Order of two Bloch levels at k = (1/2, 1/2, −1/2) in a base-centred monoclinic lattice with space group C2/m

A particle in the infinite continuum has H = −∇² + V, with

V = −0.2 C₁ + 0.3 C₂
C₁ = cos z
C₂ = cos x cos y

The coordinates are the phases bᵢ·r of the conventional cell's reciprocal basis, so ∇² = ∂x² + 0.5∂x∂z + 1.25∂y² + 1.5∂z², with energies in units of ħ²b₁²/2m. Reciprocal vectors G = (h, j, l) have integer entries with h + j even, and |G|² = h² + 0.5hl + 1.25j² + 1.5l².

At Bloch vector k = (1/2, 1/2, −1/2), sector A is even under (x, y, z) → (−x, −y, −z). Sector B is odd under (−x, −y, −z). Bound their lowest levels, E_A and E_B, and Δ = E_B − E_A.

Bounds and percentage ranges are rounded outwards (lower limits down, upper ones up). Percentages, and bounds on Δ for this V, come from the printed numbers.

Term by term, V ≥ v = −(0.2×1 + 0.3×1) = −0.5.

Sector A has symmetrized waves of kinetic energy 0.8125, 1.0625, 2.5625, …, of which eleven are needed.

function | kinetic energy t | mean square
f₁ = cos(x/2 + y/2 − z/2) | 0.8125 | 1/2
f₂ = cos(x/2 + y/2 + z/2) | 1.0625 | 1/2
f₃ = cos(3x/2 − y/2 − z/2) | 2.5625 | 1/2
f₄ = cos(x/2 + y/2 − 3z/2) | 3.5625 | 1/2
f₅ = cos(x/2 − 3y/2 + z/2) | 3.5625 | 1/2
f₆ = cos(x/2 + y/2 + 3z/2) | 4.3125 | 1/2
f₇ = cos(3x/2 − y/2 − 3z/2) | 4.8125 | 1/2
f₈ = cos(3x/2 + 3y/2 − z/2) | 5.0625 | 1/2
f₉ = cos(x/2 − 3y/2 + 3z/2) | 6.8125 | 1/2
f₁₀ = cos(3x/2 + 3y/2 − 3z/2) | 7.3125 | 1/2
f₁₁ = cos(x/2 + y/2 − 5z/2) | 9.3125 | 1/2

C₁f₁ = (1/2) f₂ + (1/2) f₄
C₂f₁ = (1/4) f₂ + (1/4) f₃ + (1/4) f₅ + (1/4) f₈
Vf₁ = −0.025 f₂ + 0.075 f₃ − 0.1 f₄ + 0.075 f₅ + 0.075 f₈
C₁f₄ = (1/2) f₁ + (1/2) f₁₁
C₂f₄ = (1/4) f₆ + (1/4) f₇ + (1/4) f₉ + (1/4) f₁₀
Vf₄ = −0.1 f₁ + 0.075 f₆ + 0.075 f₇ + 0.075 f₉ + 0.075 f₁₀ − 0.1 f₁₁

So f₁ has energy θ = 0.8125, and squared couplings (after normalization) w₂ = 0.025² = 0.000625, w₃ = 0.075² = 0.005625, w₄ = 0.1² = 0.01, w₅ = 0.075² = 0.005625 and w₈ = 0.075² = 0.005625. Orthogonal to f₁ and f₄, H ≥ t + v ≥ 1.0625 − 0.5 = 0.5625. So E = 0.559 is a lower bound if the Schur complement of H − E on f₁ and f₄ is nonnegative. Each other function lowers that by at most the product of its couplings over t + v − E, which leaves 1/2 × [[a, b], [b, c]], with
a = 0.2535 − 0.000625/0.0035 − 0.005625/1.5035 − 0.005625/2.5035 − 0.005625/4.0035 ≥ 0.0675
c = 3.0035 − 0.005625/3.2535 − 0.005625/3.7535 − 0.005625/5.7535 − 0.005625/6.2535 − 0.01/8.2535 ≥ 2.9971
b = −0.1
As a > 0 and ac ≥ b², E_A ≥ 0.559. From above, f₁ + u f₄ has energy (0.8125 − 0.2 u + 3.5625 u²)/(1 + u²), and u = 0.036 gives E_A ≤ 0.809.

Sector B starts at t = 0.8125, 1.0625, 2.5625, …, of which ten are needed.

function | t | mean square
g₁ = sin(x/2 + y/2 − z/2) | 0.8125 | 1/2
g₂ = sin(x/2 + y/2 + z/2) | 1.0625 | 1/2
g₃ = sin(3x/2 − y/2 − z/2) | 2.5625 | 1/2
g₄ = sin(3x/2 − y/2 + z/2) | 3.3125 | 1/2
g₅ = sin(x/2 − 3y/2 − z/2) | 3.3125 | 1/2
g₆ = sin(x/2 + y/2 − 3z/2) | 3.5625 | 1/2
g₇ = sin(x/2 − 3y/2 + z/2) | 3.5625 | 1/2
g₈ = sin(x/2 + y/2 + 3z/2) | 4.3125 | 1/2
g₉ = sin(3x/2 + 3y/2 − z/2) | 5.0625 | 1/2
g₁₀ = sin(3x/2 + 3y/2 + z/2) | 5.8125 | 1/2

C₁g₁ = (1/2) g₂ + (1/2) g₆
C₂g₁ = −(1/4) g₂ + (1/4) g₃ − (1/4) g₇ + (1/4) g₉
Vg₁ = −0.175 g₂ + 0.075 g₃ − 0.1 g₆ − 0.075 g₇ + 0.075 g₉
C₁g₂ = (1/2) g₁ + (1/2) g₈
C₂g₂ = −(1/4) g₁ + (1/4) g₄ − (1/4) g₅ + (1/4) g₁₀
Vg₂ = −0.175 g₁ + 0.075 g₄ − 0.075 g₅ − 0.1 g₈ + 0.075 g₁₀

Here θ = 0.8125, and w₂ = 0.175² = 0.030625, w₃ = 0.075² = 0.005625, w₆ = 0.1² = 0.01, w₇ = 0.075² = 0.005625 and w₉ = 0.075² = 0.005625. Keeping g₁ and g₂, with E = 0.71 below 2.5625 − 0.5:
a = 0.1025 − 0.005625/1.3525 − 0.015625/2.3525 − 0.005625/3.8525 ≥ 0.0902
c = 0.3525 − 0.01125/2.1025 − 0.01/3.1025 − 0.005625/4.6025 ≥ 0.3427
b = −0.175
As a > 0 and ac ≥ b², E_B ≥ 0.71. From above, g₁ + u g₂ has energy (0.8125 − 0.35 u + 1.0625 u²)/(1 + u²), and u = 0.51 gives E_B ≤ 0.723.

So far −0.099 ≤ Δ ≤ 0.164, which leaves the order open. Now let P project on a sector's n functions of least kinetic energy, listed above or not. Ritz's upper bound ignores the rest. Schur's lower bound keeps the couplings to them, but lowers V to −0.5 among them. Aronszajn's lowers W = V + 0.5 ≥ 0 to WP(PWP)⁻¹PW, and also bounds the second level, which Temple's inequality needs.

sector | n | Ritz (upper) | Schur | Aronszajn | Temple | (upper − best lower)/splitting | time
A | 1 | 0.82 | 0.55 | 0.56 | no bound | 298% | 5 ms
A | 3 | 0.8069 | 0.7984 | 0.7985 | 0.7204 | 9.6% | 5 ms
A | 7 | 0.8013 | 0.7996 | 0.7996 | 0.7784 | 1.9% | 5 ms
A | 16 | 0.7998459 | 0.7998406 | 0.7998406 | 0.7996859 | 0.0061% | 5 ms
A | 36 | 0.79984107 | 0.79984092 | 0.79984092 | 0.79983407 | 0.00017% | 8 ms
B | 1 | 0.82 | 0.47 | 0.51 | 0.17 | 355% | 4 ms
B | 3 | 0.7201 | 0.7113 | 0.7116 | 0.6656 | 9.7% | 4 ms
B | 7 | 0.7145 | 0.7123 | 0.7123 | 0.6958 | 2.5% | 5 ms
B | 16 | 0.7125572 | 0.7125514 | 0.7125514 | 0.7124525 | 0.0066% | 6 ms
B | 36 | 0.71255183 | 0.71255169 | 0.71255169 | 0.71254795 | 0.00016% | 8 ms

Hence −0.08728938 ≤ Δ ≤ −0.08728909, and B is lower. Among all the levels at this k (uncertified), E_A is band 2 and E_B is band 1.

First-order perturbation theory gives Δ = 0, missing the splitting. Second order gives 0.8125 − 0.000625/0.25 − 0.005625/1.75 − 0.015625/2.75 − 0.005625/4.25 ≈ 0.7997804 for A, which is provably too low, by 0.069% to 0.070% of |Δ|. For B it gives 0.8125 − 0.030625/0.25 − 0.005625/1.75 − 0.015625/2.75 − 0.005625/4.25 ≈ 0.6797804, which is provably too low, by about 38% of |Δ|.

By Hellmann–Feynman, ⟨C⟩ is a level's slope in that term's amplitude. Every term has mean 0 in f₁ and g₁. The means in the converged states are uncertified.

term | mean in state A | in state B
C₁ | 0.13 | 0.44
C₂ | 0.005 | −0.25

Removing any one term leaves a proved |Δ| ≤ 0.000001.